Bounds on ground-state correlations in the extended Hubbard model on the dimerized zigzag ladder at n = 1

Spin-½ electrons move on an infinite one-dimensional lattice with sites A and B in each cell. Each cell's bonds, with the far end's cell offset in brackets, are of three types:
  α (strong): A–B, with t = 1, V = 3
  β (weak): B–A(1), with t = 0.3, V = 0.9
  γ (second neighbours): A–A(1), B–B(1), with t = 0.25, V = 0.75
Each site has four bonds.

  H = Σ_bonds [−t T_ij + V q_i q_j] + Σ_sites (U/2) q_i²,

with T_ij = Σ_σ (c†_iσ c_jσ + h.c.) and q_i = n_i − 1. Here U = 5. There is n = 1 electron per site, and e is the ground-state energy per site. What can be proved about ⟨q(A0)²⟩ and ⟨q(B0) q(A1)⟩ and about other local means, in any ground state averaged over the translations and point symmetries of H? Sites are named by position, so B1 is site B of cell 1.

Bounds and proved ranges are rounded outwards (lower ends down, upper ends up). Percentages and ratios come from the printed numbers.

Averaging also over spin rotations changes none of the means bounded here. The state's expectation values (moments) have the given density, and obey four more kinds of constraint. Minimizing and maximizing a mean over all symmetric moments that do so is a semidefinite program, whose dual certifies the range.

Positivity: ⟨O†O⟩ ≥ 0 for every O on one bond, and for all linear combinations of the following. Operators are taken from windows: those of radius 0 to 2, counted in bonds, around the sites A0 B0 A1 hold 3, 7 and 11 sites. The largest supplies c_i; b_i. That of radius 0 supplies S_i; {n_i, n_i²}; c_i c_i; c†_i c_j; c_i c_j; q_i c_j; S_i c_j; c†_i c_j c_j; S_i S_j; c†_i c_j c_k; S_i b_j; q_i q_j c_k. Here a pair i, j is a bond; a triple i, j, k is any three connected sites; b_iσ = (2n_i,−σ − 1)c_iσ; S is the spin. Adjoints and all spin components are included. Positivity is also imposed for all O on the sites A0 B0 A1, A0 B0 B1, B0 A1 A2 and A0 A1 A2. These involve 660 moments and give e ≥ −0.63409.

Energy: a ground state lies below every trial state. Uncorrelated sites, filled at random so as to minimize just the on-site terms, have energy 0. A Hartree–Fock state in a doubled cell (local spins up to 0.13, hardly any net spin) gives e ≤ −0.51042. A matrix-product state of bond dimension 16 gives e ≤ −0.63094. So the moments' energy is held below −0.63094.

Stationarity: ⟨[H, O]⟩ = 0 for every number-conserving O. A search among O of low degree gave eight independent equations with no new moments, raising the bound to −0.63408. An example follows. We write X_ij = Σ_σ (c†_iσ c_jσ + h.c.)(n_i,−σ − ½).
O = Σ_σ c†_iσ c_jσ − h.c., with i = A2, j = A1, gives after merging equivalent terms
  −0.3⟨T(A1,B1)⟩ − 4.25⟨X(A1,A2)⟩ + 4.25⟨X(A2,A1)⟩ − ⟨T(A1,B2)⟩ + ⟨T(B1,A2)⟩ + 0.3⟨T(B0,A2)⟩ − 2.1⟨q(B1) T(A1,A2)⟩ + 3⟨q(B2) T(A1,A2)⟩ − 0.75⟨q(A0) T(A1,A2)⟩ + 0.75⟨q(A2) T(A0,A1)⟩ − 0.9⟨q(B0) T(A1,A2)⟩ = 0.
From the best trial state's unrounded means these terms are about −0.53, 0.005, 0.10, 0.10, 0.12, −0.001, 0.11, 0.10, 0.002, −0.0006 and −0.002, which cancel to two decimals.

Stability: the state is a ground state of H − μN for some chemical potential μ, so ⟨O†[H − μN, O]⟩ ≥ 0. This is imposed for linear combinations of one-site operators from the window of radius 0. Since μ is unknown, they have to conserve N. For Hermitian O it is the sum rule ⟨[O, [H, O]]⟩ ≥ 0:
  O = q(A1) gives ⟨T(A1,B1)⟩ + 0.5⟨T(A1,A2)⟩ + 0.3⟨T(B0,A1)⟩ ≥ 0.

The table has the proved ranges as constraints are added, and then as some are weakened again.
constraints | ⟨q(A0)²⟩ | ⟨q(B0) q(A1)⟩ | seconds
single bonds and energy | 0.0310 to 0.9853 | −0.986 to 0.805 | 0.1
positivity and energy | 0.2484 to 0.3175 | −0.002 to 0.051 | 3
+ stationarity | 0.2742 to 0.2938 | −0.002 to 0.051 | 3
+ stability | 0.2742 to 0.2938 | −0.002 to 0.051 | 3
all four, with the mean-field ceiling −0.51042 | 0.2107 to 0.3973 | −0.133 to 0.226 | 3
no energy ceiling | 0.0000 to 1.0000 | −0.968 to 1.000 | 2
no energy ceiling and no stability | 0.0000 to 1.0000 | −0.990 to 1.000 | 2
For ⟨q(A0)²⟩, stationarity narrows the range by 72%. With no ceiling it is 51 times as wide. For ⟨q(B0) q(A1)⟩, stationarity leaves the range as it is. With no ceiling it is 37 times as wide.

With all constraints, and P_ij = c†_i↑ c†_i↓ c_j↓ c_j↑ + h.c., the proved ranges are these, beside uncertified values.
mean | bonds apart | proved range | best trial state | mean field
⟨q(A0)²⟩ | 0 | 0.2742 to 0.2938 | 0.2791 | 0.4642
⟨T(A0,A1)⟩ | 1 | −0.005 to 0.049 | 0.013 | 0.016
⟨T(B0,A1)⟩ | 1 | 0.090 to 0.179 | 0.122 | 0.122
⟨T(A0,B0)⟩ | 1 | 1.749 to 1.793 | 1.778 | 1.917
⟨S(B0)·S(A1)⟩ | 1 | −0.052 to 0.039 | −0.002 | 0.017
⟨S(A0)·S(B0)⟩ | 1 | −0.541 to −0.522 | −0.537 | −0.362
⟨S(A0)·S(A1)⟩ | 1 | −0.046 to 0.044 | 0.001 | −0.018
⟨q(B0) q(A1)⟩ | 1 | −0.002 to 0.051 | 0.011 | −0.002
⟨q(A0) q(B0)⟩ | 1 | −0.290 to −0.267 | −0.275 | −0.459
⟨q(A0) q(A1)⟩ | 1 | −0.058 to −0.004 | −0.014 | −0.0002
⟨P(A0,B0)⟩ | 1 | 0.264 to 0.279 | 0.273 | 0.459
⟨P(B0,A1)⟩ | 1 | −0.010 to 0.013 | 0.002 | 0.001
⟨P(A0,A1)⟩ | 1 | −0.017 to 0.015 | −0.001 | −0.0001

The sign of the spin correlation is antiferromagnetic for ⟨S(A0)·S(B0)⟩, and left open for ⟨S(B0)·S(A1)⟩ and ⟨S(A0)·S(A1)⟩. The ranges prove, for instance, ⟨T(A0,B0)⟩ > ⟨T(B0,A1)⟩, ⟨S(B0)·S(A1)⟩ > ⟨S(A0)·S(B0)⟩, ⟨S(A0)·S(A1)⟩ > ⟨S(A0)·S(B0)⟩ and ⟨q(B0) q(A1)⟩ > ⟨q(A0) q(B0)⟩. They exclude the mean-field value of ⟨q(A0)²⟩, ⟨T(A0,B0)⟩, ⟨S(A0)·S(B0)⟩, ⟨q(A0) q(B0)⟩, ⟨q(A0) q(A1)⟩ and ⟨P(A0,B0)⟩. The energy itself is known to 0.50% of the 0.63094 gained over the uncorrelated sites: −0.63408 ≤ e ≤ −0.63094.